22 free fermions in a polyomino of 15 squares

· A · B · · ·
· C D E F G ·
H I J K L M N
· · · O · · ·

A to O are unit squares. Spinless fermions fill the lowest 22 levels λₙ of the continuum −∇² in their union, which has hard walls. Bound each level and the total energy. How evenly do they spread?

Bounds are rounded outwards (lower ones down, upper ones up). Gaps and percentages come from the printed bounds.

With area 15, the Li–Yau bound on the sum is 2π×22²/15 ≥ 202.7. Cutting the region into rectangles, and freeing each side that isn't entirely wall, lowers every level. A rectangle's levels are π² times the sum of (half-waves/length)² along x and y:

piece | size | hard on | levels/π²
A, B | 1×1 | left, right, top | 1 + (1/2)² = 5/4; too high: 1 + (3/2)² = 13/4
CDEIJK | 3×2 | no side | 0 + 0 = 0; (1/3)² + 0 = 1/9; 0 + (1/2)² = 1/4; (1/3)² + (1/2)² = 13/36; (2/3)² + 0 = 4/9; (2/3)² + (1/2)² = 25/36; 0 + 1 = 1; 1 + 0 = 1; (1/3)² + 1 = 10/9; 1 + (1/2)² = 5/4; (2/3)² + 1 = 13/9; (4/3)² + 0 = 16/9; too high: 1 + 1 = 2
FGLM | 2×2 | bottom, top | 0 + (1/2)² = 1/4; (1/2)² + (1/2)² = 1/2; 0 + 1 = 1; (1/2)² + 1 = 5/4; 1 + (1/2)² = 5/4; too high: 1 + 1 = 2
H | 1×1 | left, bottom, top | (1/2)² + 1 = 5/4; too high: (3/2)² + 1 = 13/4
N | 1×1 | right, bottom, top | (1/2)² + 1 = 5/4; too high: (3/2)² + 1 = 13/4
O | 1×1 | left, right, bottom | 1 + (1/2)² = 5/4; too high: 1 + (3/2)² = 13/4

Hard partitions raise every level:

piece | size | levels/π²
A, B, H, N, O | 1×1 | 1 + 1 = 2; too high: 1 + 2² = 5
CDEFGIJKLM | 5×2 | (1/5)² + (1/2)² = 29/100; (2/5)² + (1/2)² = 41/100; (3/5)² + (1/2)² = 61/100; (4/5)² + (1/2)² = 89/100; (1/5)² + 1 = 26/25; (2/5)² + 1 = 29/25; 1 + (1/2)² = 5/4; (3/5)² + 1 = 34/25; (4/5)² + 1 = 41/25; (6/5)² + (1/2)² = 169/100; 1 + 1 = 2; (7/5)² + (1/2)² = 221/100; (1/5)² + (3/2)² = 229/100; (2/5)² + (3/2)² = 241/100; (6/5)² + 1 = 61/25; (3/5)² + (3/2)² = 261/100; (8/5)² + (1/2)² = 281/100; too high: (4/5)² + (3/2)² = 289/100

Crouzeix–Raviart levels μₙ on triangles of diameter at most h give 1/λₙ ≤ 1/μₙ + (0.1893h)² (Liu). This proves λ₂₅ ≥ 28.1, which lets the Lehmann–Goerisch method turn 24 piecewise polynomial Ritz functions into lower bounds. Level by level, there are four lower bounds and two upper ones:

n | ≥ cut | ≥ enclosing 7×4 box | ≥ Liu | ≥ Lehmann | ≤ Ritz | ≤ partitioned
1 | 0 | 0.81 | 2.46 | 2.4939 | 2.4940 | 2.87
2 | 1.09 | 1.42 | 3.82 | 3.8492 | 3.8493 | 4.05
3 | 2.46 | 2.42 | 5.29 | 5.3496 | 5.3497 | 6.03
4 | 2.46 | 2.66 | 7.84 | 7.9631 | 7.9632 | 8.79
5 | 3.56 | 3.27 | 7.91 | 8.0429 | 8.0430 | 10.27
6 | 4.38 | 3.83 | 9.89 | 10.0383 | 10.0384 | 11.45
7 | 4.93 | 4.28 | 10.20 | 10.3460 | 10.3461 | 12.34
8 | 6.85 | 5.65 | 11.45 | 11.5872 | 11.5873 | 13.43
9 | 9.86 | 5.69 | 12.73 | 12.9261 | 12.9262 | 16.19
10 | 9.86 | 5.75 | 13.09 | 13.3253 | 13.3255 | 16.68
11 | 9.86 | 6.35 | 13.76 | 13.9559 | 13.9561 | 19.74
12 | 10.96 | 7.36 | 14.66 | 14.8816 | 14.8817 | 19.74
13 | 12.33 | 7.50 | 16.07 | 16.3364 | 16.3366 | 19.74
14 | 12.33 | 7.86 | 16.54 | 16.8257 | 16.8259 | 19.74
15 | 12.33 | 8.77 | 17.08 | 17.3675 | 17.3677 | 19.74
16 | 12.33 | 9.71 | 19.35 | 19.7391 | 19.7393 | 19.74
17 | 12.33 | 10.07 | 20.72 | 21.1308 | 21.1316 | 21.82
18 | 12.33 | 10.48 | 20.96 | 21.3923 | 21.3932 | 22.61
19 | 12.33 | 10.58 | 22.13 | 22.6694 | 22.6705 | 23.79
20 | 12.33 | 10.67 | 22.47 | 22.9690 | 22.9711 | 24.09
21 | 14.25 | 11.68 | 23.57 | 24.0825 | 24.0875 | 25.76
22 | 17.54 | 12.33 | 25.04 | 25.6566 | 25.6654 | 27.74

Below, bracketing sums the cut and partitioned columns, and the finer Liu row and the last row sum theirs. The other rows are separate runs. Rows with a polynomial degree use Lehmann–Goerisch and Ritz, on meshes that are plain or graded towards the re-entrant corners. Liu's totals are compared with the last upper bound.

method | size | total ≥ | total ≤ | gap/upper | time
bracketing | 7 and 6 pieces | 196 | 367 | 47% | –
Liu, h = 0.50 | 336 edges | 253.6 | – | 21% | 40 ms
Liu, h = 0.13 | 5664 edges | 317.0 | – | 1.8% | 0.6 s
degree 2 | 97 functions | no bound, as Ritz value 24 is 32.42 | 361.0 | – | 5 ms
degree 3 | 235 functions | 303 | 326 | 7.1% | 20 ms
degree 3, graded | 949 functions | 315.6 | 324.1 | 2.6% | 60 ms
degree 5, graded | 4751 functions | 322.928 | 322.950 | 0.0068% | 0.3 s

A uniform gas would have 1.47 particles per unit area. The trial determinant has these densities, uncertified:

   · 1.05    · 1.00    ·    ·    ·
   · 1.65 1.68 1.92 1.69 1.33    ·
1.01 1.59 1.67 1.99 1.74 1.62 1.04
   ·    ·    · 1.02    ·    ·    ·